Enclosing the natural occupation numbers of AsSe

AsSe has a bond of 2.16 Å, with z pointing from As to Se. Ĥ is the Coulomb Hamiltonian of 11 electrons (56 more are frozen) in 8 orbitals: 13σ² 14σ² 15σ² 7π⁴ 8π¹ of Hartree–Fock (ROHF) in cc-pVTZ, and the 2 virtual combinations closest to the STO-3G space. Its rounded integrals define a finite-basis problem, not the continuum one. Energies are in mEh, with totals counted from E(ROHF) = −4634.133 Eh. The spin-averaged Fock levels are 13σ −931 (67% on Se), 14σ −681 (62% on As), 15σ −420, 7π −388/−375, 8π −144/27 and 16σ 275 (54% on As). Percentages are uncertified weights of orbitals on atoms and, below, of vectors in excitations i → a of the ROHF determinant (only the largest are listed).

ψ is the lowest of 252 ²B₁ states (in C₂v), and n₁ ≥ … ≥ n₈ are the eigenvalues of its spin-summed one-electron density matrix. Given sharp floors L under its energy and β under the next level, bound them from the energies E and occupations of trial states φ: Ritz vectors in the Hartree–Fock determinant's Krylov spaces. Bounds are rounded outwards. Widths are taken from the printed bounds; other table entries, intermediate steps and diagnostics use unrounded values.

As an exception, sums of occupations come from their rounded bounds. The margin (±) from Weyl's inequality is rounded up.

The second ²B₁ level (92% 7π → 8π), rounded down, is β = 60. A verified Cholesky factorization of Ĥ − β plus a rank-one term proves that only ψ lies below it (this step needs the whole matrix, and is not timed below). A converged Temple bound gives L ≈ −58.71443. By Eckart, the angle between φ and ψ has sin²θ ≤ (E − L)/(β − L). Half of any orbital's occupation is a probability, sin²α, and no measurement separates two states by more than their angle, so α moves by at most θ. By min–max this holds for each n_k.

Krylov 4 lies 2.3428 above L, so θ ≤ arcsin √(2.3428/118.714) ≈ 0.1410. Its n₇ = 0.0779 has α = 0.1986, so ψ's lies between 2 sin²(0.1986 − θ) and 2 sin²(0.1986 + θ), in [0.006, 0.222]. Its n₅ = 1.9337 has α = 1.3878, so ψ's lies between 2 sin²(1.3878 − θ) and 2 sin²(1.3878 + θ), in [1.797, 1.997]. Weyl's inequality with the trace distance gives only n₇ = 0.0779 ± 0.281, which does not even prove it positive. The last column divides by the uncertified true n₇ = 0.0986.
φ | dimension | ms to find φ | E − L | θ ≤ | true θ (uncertified) | n₅ of φ | of ψ | n₇ of φ | of ψ | width/n₇
ROHF | 1 | <0.1 | 58.7 | 0.780 | 0.30 | 2 | [1.010, 2] | 0 | [0, 0.990] | 10
Krylov 2 | 2 | 0.2 | 11.8 | 0.321 | 0.17 | 1.9712 | [1.635, 2] | 0.0374 | [0, 0.391] | 4.0
Krylov 4 | 4 | 0.3 | 2.34 | 0.141 | 0.094 | 1.9337 | [1.797, 1.997] | 0.0779 | [0.006, 0.222] | 2.2
Krylov 6 | 6 | 0.4 | 0.495 | 0.0647 | 0.044 | 1.9126 | [1.852, 1.958] | 0.0974 | [0.049, 0.161] | 1.1
Krylov 8 | 8 | 0.4 | 0.106 | 0.0299 | 0.020 | 1.9099 | [1.883, 1.934] | 0.0999 | [0.075, 0.128] | 0.54
Krylov 12 | 12 | 0.6 | 0.00459 | 0.00622 | 0.0046 | 1.9115 | [1.906, 1.917] | 0.0983 | [0.093, 0.104] | 0.11
Krylov 16 | 16 | 0.7 | 3.36×10⁻⁵ | 0.000533 | 0.00024 | 1.9114 | [1.91097, 1.91186] | 0.0985 | [0.09807, 0.09900] | 0.0094

With Krylov 16's θ ≤ 0.000533:
occupation | φ's natural orbital | in φ | α | in ψ
n₁ | 84% 13σ | 1.99812 | 1.54014 | [1.99805, 1.99819]
n₂ | 88% 14σ | 1.98914 | 1.49703 | [1.98897, 1.98930]
n₃ | 100% 7π | 1.97514 | 1.45906 | [1.97489, 1.97538]
n₄ | 95% 15σ | 1.96841 | 1.44479 | [1.96814, 1.96868]
n₅ | 100% 7π | 1.91141 | 1.35875 | [1.91097, 1.91186]
n₆ | 100% 8π | 1.02376 | 0.79728 | [1.0226, 1.0249]
n₇ | 100% 8π | 0.09854 | 0.22383 | [0.09807, 0.09900]
n₈ | 100% 16σ | 0.03548 | 0.13359 | [0.03520, 0.03577]

The weak occupations, from n₇ on, add up to [0.1332, 0.1348], while 11 less the others gives [0.1316, 0.1364]. Between 0.02 and 1.98, a common rule for choosing active orbitals, lie n₃ to n₈, and provably no others. Lowering L by 0.1 would widen n₇ to [0.074, 0.126], by 1 to [0.034, 0.193] and by 10 to [0, 0.471].

Varying As–Se, with new orbitals, Krylov 16 gives:
As–Se | E − L | β − L | θ ≤ | n₅ of φ | of ψ | n₇ of φ | of ψ
2.16 Å | 3.36×10⁻⁵ | 119 | 0.000533 | 1.9114 (7π) | [1.91097, 1.91186] | 0.0985 (8π) | [0.09807, 0.09900]
2.50 Å | 0.00116 | 78 | 0.00387 | 1.8269 (7π) | [1.8225, 1.8313] | 0.1816 (8π) | [0.1772, 0.1861]
2.90 Å | 0.0609 | 51 | 0.0347 | 1.6364 (7π) | [1.581, 1.689] | 0.3697 (8π) | [0.317, 0.425]
3.50 Å | 1.26 | 45 | 0.168 | 1.1960 (7π) | [0.862, 1.508] | 0.8073 (8π) | [0.495, 1.141]

So n₇ rises at each step from 2.16 Å to 3.50 Å.